Building a superpotential for a Molière-type screened nucleus, one function at a time

In the continuum in three dimensions, H = −½∇² + V(r) in atomic units, with V(r) = −6(0.35e^(−r) + 0.55e^(−4r) + 0.1e^(−20r))/r. Bound the lowest level E with ℓ = 0 by factorizing H. Errors are relative to the binding energy.

Bounds are rounded outwards (lower ones down, upper ones up). Errors come from the printed numbers, unless stated otherwise.

For ℓ = 0 and any φ(r), let A = d/dr − 1/r + φ. On reduced radial functions H = ½A†A + L, where L = V + ½(φ′ + 2φ/r − φ²), so E ≥ inf L (Barta), as A†A ≥ 0. If the solution of Au = 0 has a finite norm and energy, it gives the upper bound ⟨L⟩. Maximizing inf L is a convex problem. Of 27 candidate terms, each step adds the one that does best and can be rounded and proved in interval arithmetic, with near ties going to the shorter formula. A few of the others, picked by rank, are compared with it, using unrounded and uncertified optima. The tables give each step's bounds, L at a few radii, and the time to round and prove the lower bound. Errors are measured from the middle of the node count's interval.

1. Alone, 1/(1 + r) leaves an error of 13%. Using e^(−r) instead would make it 1.5 times as large, and using 1/√r instead would make it 13 times as large. With φ = 6/(1 + r), L = 6/(r(1 + r)) − 21/(1 + r)² − 2.1e^(−r)/r − 3.3e^(−4r)/r − 0.6e^(−20r)/r ≥ −5.68, tightest at r ≈ 0.23. Here u = r (1 + r)⁻⁶.
2. Adding e^(−r) removes 60% of the error. That gain would be 97% as large with r e^(−10r), 26% with a constant and 6.0% with 1/(0.5 + r). With φ = 13.9/(1 + r) − 7.9e^(−r), L = 13.9/(r(1 + r)) − 103.555/(1 + r)² − 10e^(−r)/r + 3.95e^(−r) + 109.81e^(−r)/(1 + r) − 31.205e^(−2r) − 3.3e^(−4r)/r − 0.6e^(−20r)/r ≥ −5.28, tightest at r ≈ 0.29 and 1.2. Here u = r (1 + r)^(−13.9) exp(−7.9e^(−r)).
3. Adding r/(0.01 + r²) removes 82% of the error. That gain would be 95% as large with r e^(−10r), 44% with r/√(0.01 + r²) and 14% with a constant. With φ = 13.57/(1 + r) − 7.57e^(−r) − 0.0268r/(0.01 + r²), φ′ = −13.57/(1 + r)² + 7.57e^(−r) + 2.68(1 + 10r)(10r − 1)/(1 + 100r²)² and L ≥ −5.057, tightest at r ≈ 0.047, 0.28 and 1.2.
4. Adding r e^(−100r²) removes 60% of the error. That gain would be 42% as large with r/(0.04 + r²). With φ = 13.5/(1 + r) − 7.48e^(−r) − 0.0341r/(0.01 + r²) + 0.52r e^(−100r²), φ′ = −13.5/(1 + r)² + 7.48e^(−r) + 3.41(1 + 10r)(10r − 1)/(1 + 100r²)² + (0.52 − 104r²)e^(−100r²) and L ≥ −5.028, tightest at r ≈ 0.14, 0.29 and 1.1.
5. Adding r e^(−r²) removes 41% of the error. That gain would be 97% as large with r e^(−10r). With φ = 13.2/(1 + r) − 7.2e^(−r) − 0.0332r/(0.01 + r²) + 0.614r e^(−100r²) + 0.09r e^(−r²), φ′ = −13.2/(1 + r)² + 7.2e^(−r) + 3.32(1 + 10r)(10r − 1)/(1 + 100r²)² + 0.614(1 − 200r²)e^(−100r²) + 0.09(1 − 2r²)e^(−r²) and L ≥ −5.02, tightest at r ≈ 0.056, 0.13, 0.33 and 0.90.

A validated node count gives −5.0086914 < E < −5.0086913.
step | lower | error | upper | error | L(0.03) | L(0.14) | L(0.29) | L(0.53) | L(1) | time
1 | −5.68 | 13% | −4.934 | 1.5% | −2.09 | −5.33 | −5.57 | −4.65 | −3.08 | 10 ms
2 | −5.28 | 5.4% | −5.0031 | 0.11% | −1.89 | −4.82 | −5.27 | −5.19 | −5.25 | 40 ms
3 | −5.057 | 0.96% | −5.008664 | 0.00055% | −4.952 | −4.934 | −5.056 | −4.997 | −5.045 | 80 ms
4 | −5.028 | 0.39% | −5.008676 | 0.00031% | −4.674 | −5.028 | −5.027 | −4.982 | −5.022 | 0.1 s
5 | −5.02 | 0.23% | −5.008681 | 0.00021% | −4.878 | −5.018 | −5.016 | −5.003 | −5.015 | 0.2 s

Refitting without one term multiplies the final unrounded error by 24 (1/(1 + r)), 13 (e^(−r)), 25 (r/(0.01 + r²)), 4.7 (r e^(−100r²)) and 1.8 (r e^(−r²)). At step 4 the dual optimum (uncertified), the lowest-energy distribution that these terms can't rule out, puts probabilities 0.080, 0.208, 0.606 and 0.106 at r ≈ 0.0660, 0.141, 0.287 and 1.13. Its ⟨r⟩ ≈ 0.328 and ⟨V⟩ ≈ −16.8 compare with the true 0.329 and −16.5.